A strict-correlation bound on the ground state of five electrons hopping on 9 sites of a Lieb lattice

A finite lattice model has five spin-½ electrons, at most two per site. The sites are A (1,0), B (1,1), C (0,2), D (1,2), E (2,2), F (3,2), G (4,2), H (1,3), J (3,3):

    A
    B
  C D E F G
    H   J

The Coulomb pair energy 100/r is rounded to w = 100, 71, 50, 45, 35, 33, 32, 28, 25 at squared distances r² = 1, 2, 4, 5, 8, 9, 10, 13, 16. A pair on one site has w = 200. An attraction −w to each of D, E and J (−200 on the site itself) gives the rounded site energies v = A −123, B −206, C −182, D −345, E −371, F −250, G −154, H −221, J −316. With n_i counting the particles on site i, the Hamiltonian is Ĥ = T + Σ v_i n_i + W, where W is the total repulsion and T hops with amplitude −t = −30 along the bonds AB, BD, CD, DE, DH, EF, FG, FJ. E₀ is its lowest eigenvalue.

Bounds are rounded outwards (lower ones down, upper ones up). Gaps come from the printed numbers.

The pair energies are
    A   B   C   D   E   F   G   H   J
A 200 100  45  50  45  35  28  33  28
B     200  71 100  71  45  32  50  35
C         200 100  50  33  25  71  32
D             200 100  50  33 100  45
E                 200 100  50  71  71
F                     200 100  45 100
G                         200  32  71
H                             200  50
J                                 200

Upper bounds. Without hopping, the best configuration (list of occupied sites) is CDEGJ, with repulsion 100 + 50 + 25 + 32 + 100 + 33 + 45 + 50 + 71 + 71 = 577 and site energy −1368, so E₀ ≤ −791. A trial vector from diagonalizing 3024 states of least |S_z| gives E₀ ≤ −946.89, with ⟨n⟩ = A 0.14, B 0.34, C 0.23, D 1.13, E 1.02, F 0.55, G 0.22, H 0.19, J 1.18. Gaps are relative to the 155.89 that hopping gains.

Lower bounds. For any potential u, Ĥ = (T + Σ (v_i + u_i) n_i) + (W − Σ u_i n_i). The first part describes free fermions, and is at least the sum of its lowest filled levels, which are rounded down here. The second is classical, and is at least its minimum over the 882 configurations.
1. Take u = 0. The filled levels sum to −2·399.71 − 2·343.77 − 324.62 = −1811.58. The classical minimum is 415, at ACGHJ. So E₀ ≥ −1396.58 (gap 288%).
2. Take u = −v, which leaves bare hopping. The filled levels sum to −2·65.82 − 2·47.72 − 24.32 = −251.40. The classical minimum is 577 − 1368 = −791, at CDEGJ. So E₀ ≥ −1042.40 (gap 61%).
3. Take the mean field of the trial occupations, Σ_{j≠i} w_ij ⟨n_j⟩ + 100⟨n_i⟩, rounded and shifted: u = (0, 107, 67, 161, 195, 165, 51, 108, 120). The filled levels sum to −2·227.94 − 2·204.66 − 170.19 = −1035.39. The classical minimum is 638 − 695 = −57, at BEFHJ. So E₀ ≥ −1092.39 (gap 93%).
4. Maximize over u, which is Kohn–Sham theory with the strictly correlated functional, and round: u = (0, 93, 57, 209, 218, 139, 30, 108, 167). The filled levels sum to −2·199.47 − 2·174.63 − 149.71 = −897.91. The classical minimum is 624 − 733 = −109, at ADEFJ (tied with ADEHJ, BDEFJ, BDEGJ, CDEFJ, DEFHJ and DEGHJ). So E₀ ≥ −1006.91 (gap 39%).

Before u is rounded, mixtures of the free ground states and of the classical minima share one density, A 0.32, B 0.44, C 0.22, D 1.00, E 1.00, F 0.67, G 0.20, H 0.15, J 1.00 (uncertified). The determinant of the filled levels is itself a trial state, with energy at most −905.5. The gap of 60.02 has two sources: the trial vector lies 21.28 above step 4's sum of levels and 38.74 above its classical minimum. Eight of the vector's likeliest configurations are
configuration | repulsion W | Σu | W − Σu above its minimum | probability
DDEFJ | 861 | 942 | 28 | 0.106
BDEFJ | 717 | 826 | 0 | 0.100
CDEFJ | 681 | 790 | 0 | 0.066
DDEGJ | 748 | 833 | 24 | 0.051
DEFHJ | 732 | 841 | 0 | 0.048
BDEJJ | 773 | 854 | 28 | 0.047
DDEJJ | 922 | 970 | 61 | 0.047
BDEGJ | 608 | 717 | 0 | 0.043

Changing the hopping, with u optimized anew and each gap relative to that hopping's gain:
t | E₀ ≥, with u = 0 | E₀ ≥, best u | E₀ ≤ | gap
2 | −1333.3 | −799.92 | −792.91 | 367%
5 | −1334.9 | −819.77 | −802.56 | 149%
20 | −1361.9 | −931.29 | −883.47 | 52%
30 | −1396.6 | −1006.91 | −946.89 | 39%
50 | −1497.4 | −1159.08 | −1084.31 | 25%
200 | −2574.8 | −2350.31 | −2276.27 | 5.0%